Completing the square for a quartic potential on the line

(a) A particle on the line has H = −d²/dx² + V with V = x⁴/4 + 2x² + |x| (ħ²/2m = 1). E₀ is its lowest energy. Bound E₀ from below by factorizing H, and from above by a trial state.
(b) As in (a), with V = x⁴/4 + 4x² + |x|.

Bounds are rounded outwards (lower ones down, upper ones up). Gaps, and the percentages by which bounds miss, come from the rounded numbers as printed.

(a) The ground state has no node, so work among even states. By symmetry all formulas are written for x > 0.

For real W(x), integrating ‖ψ′ + Wψ‖² by parts gives H = A†A + U, with A = d/dx + W and U = V + W′ − W² (W(0) = 0 leaves no boundary term). As A†A ≥ 0, E₀ ≥ inf U, and a number lies under U if the difference can be written with no negative term.

With W = ax, U = x⁴/4 + (2 − a²)x² + x + a, and inf U is largest near a = 1.79. For W = 53x/30,
  W′ = 53/30 and W² = 2809x²/900
  U = x⁴/4 − 1009x²/900 + x + 53/30
  U − 53/30 = x⁴/4 − 1009x²/900 + x = (1/4)x²(x − 1)² + (1/2)x(x − 7/5)² + 13x²/450 + x/50 ≥ 0
so E₀ ≥ 53/30 > 1.76666.

With W = bx² + ax, U = (1/4 − b²)x⁴ − 2abx³ + (2 − a²)x² + (2b + 1)x + a, and inf U is largest near a = 1.86 and b = −0.194. For W = 93x/50 − 9x²/50,
  W′ = 93/50 − 9x/25 and W² = 81x⁴/2500 − 837x³/1250 + 8649x²/2500
  U = 136x⁴/625 + 837x³/1250 − 3649x²/2500 + 16x/25 + 93/50
  U − 93/50 = x(x − 3/4)²(136x/625 + 1069/1250) + (88/625)x(x − 17/16)² ≥ 0
so E₀ ≥ 93/50 = 1.86.

Upper bound. The mean energy of any trial state is at least E₀. The state ψ = e^(−a²x²/2) has ⟨xⁿ⁺²⟩/⟨xⁿ⟩ = (n + 1)/(2a²) and ⟨x⟩ = 1/(√π·a), and kinetic energy a²/2. So ⟨H⟩ = a²/2 + 3/(16a⁴) + 1/a² + 1/(√π·a), which has a minimum near a = 1.33, and a = 4/3 gives E₀ ≤ 8/9 + 243/4096 + 9/16 + 3/(4√π) < 1.93386.

So 1.86000 ≤ E₀ ≤ 1.93386, a gap of 3.8% of the zero-point energy. Numerically (uncertified) E₀ ≈ 1.933675. On the same scale the lower bounds 1.76666 and 1.86000 miss it by 8.6% and 3.8%, and the upper by 0.0096%. In the numerical state, and for the last W, ⟨A†A⟩ makes up 4% of E₀ − 93/50 and ⟨U − 93/50⟩ the other 96%.

(b) With W = ax, U = x⁴/4 + (4 − a²)x² + x + a, and inf U is largest near a = 2.28. For W = 34x/15,
  W′ = 34/15 and W² = 1156x²/225
  U = x⁴/4 − 256x²/225 + x + 34/15
  U − 34/15 = x⁴/4 − 256x²/225 + x = (1/4)x²(x − 1)² + (1/2)x(x − 7/5)² + 11x²/900 + x/50 ≥ 0
so E₀ ≥ 34/15 > 2.26666.

With W = bx² + ax, U = (1/4 − b²)x⁴ − 2abx³ + (4 − a²)x² + (2b + 1)x + a, and inf U is largest near a = 2.37 and b = −0.213. For W = 19x/8 − 7x²/32,
  W′ = 19/8 − 7x/16 and W² = 49x⁴/1024 − 133x³/128 + 361x²/64
  U = 207x⁴/1024 + 133x³/128 − 105x²/64 + 9x/16 + 19/8
  U − 71/30 = (x − 2/3)²(207x²/1024 + 335x/256 + 11/768) + 17/8640 ≥ 0
so E₀ ≥ 71/30 > 2.36666.

Upper bound. The state ψ = e^(−a²x²/2) has ⟨xⁿ⁺²⟩/⟨xⁿ⟩ = (n + 1)/(2a²) and ⟨x⟩ = 1/(√π·a), and kinetic energy a²/2. So ⟨H⟩ = a²/2 + 3/(16a⁴) + 2/a² + 1/(√π·a), which has a minimum near a = 1.51, and a = 3/2 gives E₀ ≤ 9/8 + 1/27 + 8/9 + 2/(3√π) < 2.42706.

So 2.36666 ≤ E₀ ≤ 2.42706, a gap of 2.5% of the zero-point energy. Numerically (uncertified) E₀ ≈ 2.426778. On the same scale the lower bounds 2.26666 and 2.36666 miss it by 6.6% and 2.5%, and the upper by 0.012%. In the numerical state, and for the last W, ⟨A†A⟩ makes up 3% of E₀ − 71/30 and ⟨U − 71/30⟩ the other 97%.